Sturmian bounds for Li₄H₂¹³⁺ as an evenly spaced chain

Nuclei 1–6, of charges 3, 3, 1, 1, 3, 3, are fixed on the z axis at 0, 0.5, 1, 1.5, 2 and 2.5. An electron in ℝ³, at distances r₁, …, r₆ from them, has H = −½Δ − 3/r₁ − 3/r₂ − 1/r₃ − 1/r₄ − 3/r₅ − 3/r₆ in atomic units. We enclose its ground energy E.

Bounds are rounded outwards (lower ones down, upper ones up), and the ratios Mv/v up for E's lower bound and down for its upper one. Gaps and percentages of −E come from the printed bounds.

The point group D∞h makes the sites within {1,6}, {2,5} and {3,4} equivalent. The table gives the distances Rᵢⱼ, the potential of the other charges Zⱼ, and ⟨H⟩ (rounded up) in each nucleus's own 1s orbital. Distances, overlaps and matrices are shown rounded, but used unrounded.
site | to 1 | to 2 | to 3 | to 4 | to 5 | to 6 | Σ Zⱼ/Rᵢⱼ | 1s energy
1 | 0 | 0.5 | 1 | 1.5 | 2 | 2.5 | 10.4 | −14.1
2 | 0.5 | 0 | 0.5 | 1 | 1.5 | 2 | 12.5 | −15.9
3 | 1 | 0.5 | 0 | 0.5 | 1 | 1.5 | 16.0 | −10.2
Site 2 gives E ≤ −15.9, and merging all 14 units of charge gives E ≥ −98.

In the inner product of −½Δ + k²/2, k/rᵢ = Σₙ Pᵢₙ/n, where Pᵢₙ projects on the n² Sturmians of shell n about site i (hydrogen orbitals, all with exponent k). So H ≥ −k²/2 exactly when K = Σ ZᵢPᵢₙ/n is at most k (Birman–Schwinger). Past shell N, replacing 1/n by 1/(N+1) raises K and gives a lower bound on E, while replacing it by 0 gives an upper bound. As Σₙ Pᵢₙ = 1, either leaves a finite matrix.

For N = 1, K ≤ 7 + ½Σ ZᵢPᵢ₁, and that sum's nonzero eigenvalues are those of Mᵢⱼ = S(Rᵢⱼ)Zⱼ, with the overlap S(R) = (1+kR)e^(−kR). For a positive v, the top one lies between the least and greatest (Mv)ᵢ/vᵢ (Collatz–Wielandt). At k = 8.7, S(0.5) = 0.069, S(1) = 0.0016 and the rest are under 0.0005. Here are M, with its columns summed over equivalent sites, and a v:
M | 1,6 | 2,5 | 3,4 | v | Mv/v
1 | 3.000 | 0.207 | 0.002 | 1 | 3.209
2 | 0.207 | 3.000 | 0.071 | 1 | 3.278
3 | 0.005 | 0.212 | 1.069 | 1 | 1.286
So K ≤ 7 + 3.278/2 ≤ 8.7, and E ≥ −37.845.
For the upper bound, K ≥ Σ ZᵢPᵢ₁. At k = 4.2, S(0.5) = 0.380, S(1) = 0.078, S(1.5) = 0.013, S(2) = 0.0021 and the rest are under 0.0005. Here are M, with its columns summed over equivalent sites, and a v:
M | 1,6 | 2,5 | 3,4 | v | Mv/v
1 | 3.001 | 1.145 | 0.091 | 5 | 4.430
2 | 1.145 | 3.040 | 0.458 | 6 | 4.223
3 | 0.274 | 1.373 | 1.380 | 3 | 4.582
So K reaches 4.223 ≥ 4.2, and E ≤ −8.82.

More shells, with k tuned, give these bounds in interval arithmetic. Only functions invariant under D∞h are needed, as the ground state is positive.
N | functions | tail 14/(N+1) | lower | upper | gap/(−E) | time
1 | 3 | 7 | −37.1 | −9.1 | 165% | 10 ms
2 | 9 | 14/3 | −24.9 | −11.6 | 78% | 8 ms
3 | 18 | 7/2 | −21.0 | −13.1 | 47% | 10 ms
4 | 30 | 14/5 | −19.2 | −14.1 | 30% | 10 ms
6 | 63 | 2 | −17.7 | −15.6 | 12% | 10 ms
8 | 108 | 14/9 | −17.23 | −16.43 | 4.7% | 30 ms
12 | 234 | 14/13 | −17.06 | −16.86 | 1.2% | 60 ms
16 | 408 | 14/17 | −17.019 | −16.943 | 0.45% | 0.2 s
20 | 630 | 2/3 | −17.007 | −16.967 | 0.24% | 0.6 s
From N = 12 to 20 the gap falls like N^−3.2. The upper bound passes site 2's −15.9 by N = 8. An uncertified Ritz calculation in 330 Gaussians gives −16.992.

A cut only misprices the weight beyond it. Here, uncertified, are the N = 20 trial state's weights ⟨Pᵢₙ⟩ in percent, the Gaussians' ⟨1/rᵢ⟩ = −∂E/∂Zᵢ, and the same derivative of the N = 2 lower bound.
site | n=1 | 2 | 3 | 4 | 5 | n>5 | ⟨1/rᵢ⟩ | at N=2
1 | 15.6 | 16.9 | 12.4 | 5.1 | 3.1 | 46.9 | 1.41 | 3.15
2 | 33.6 | 13.0 | 5.6 | 4.5 | 9.8 | 33.5 | 1.96 | 3.31
3 | 9.6 | 17.8 | 26.0 | 16.3 | 16.8 | 13.5 | 1.43 | 2.12
So ⟨−½Δ⟩ ≈ −16.99 + 6×1.41 + 6×1.96 + 2×1.43 ≈ 6.1. Cutting only some sites from 20 shells to 2 drops the lower bound from −17.01 to −20.07 for {1,6} (18% of −E), −19.45 for {2,5} (14%) and −17.61 for {3,4} (3.5%).

Taking one nucleus away, with the others fixed, releases its repulsion less the rise in E:
removed | N | new E | repulsion lost | net energy released
1 | 16 | [−15.426, −15.385] | 31.1 | [29.478, 29.559]
2 | 16 | [−14.981, −14.917] | 37.5 | [35.41, 35.52]
3 | 16 | [−15.950, −15.868] | 16 | [14.86, 14.99]
Losing nucleus 2 provably releases most among these.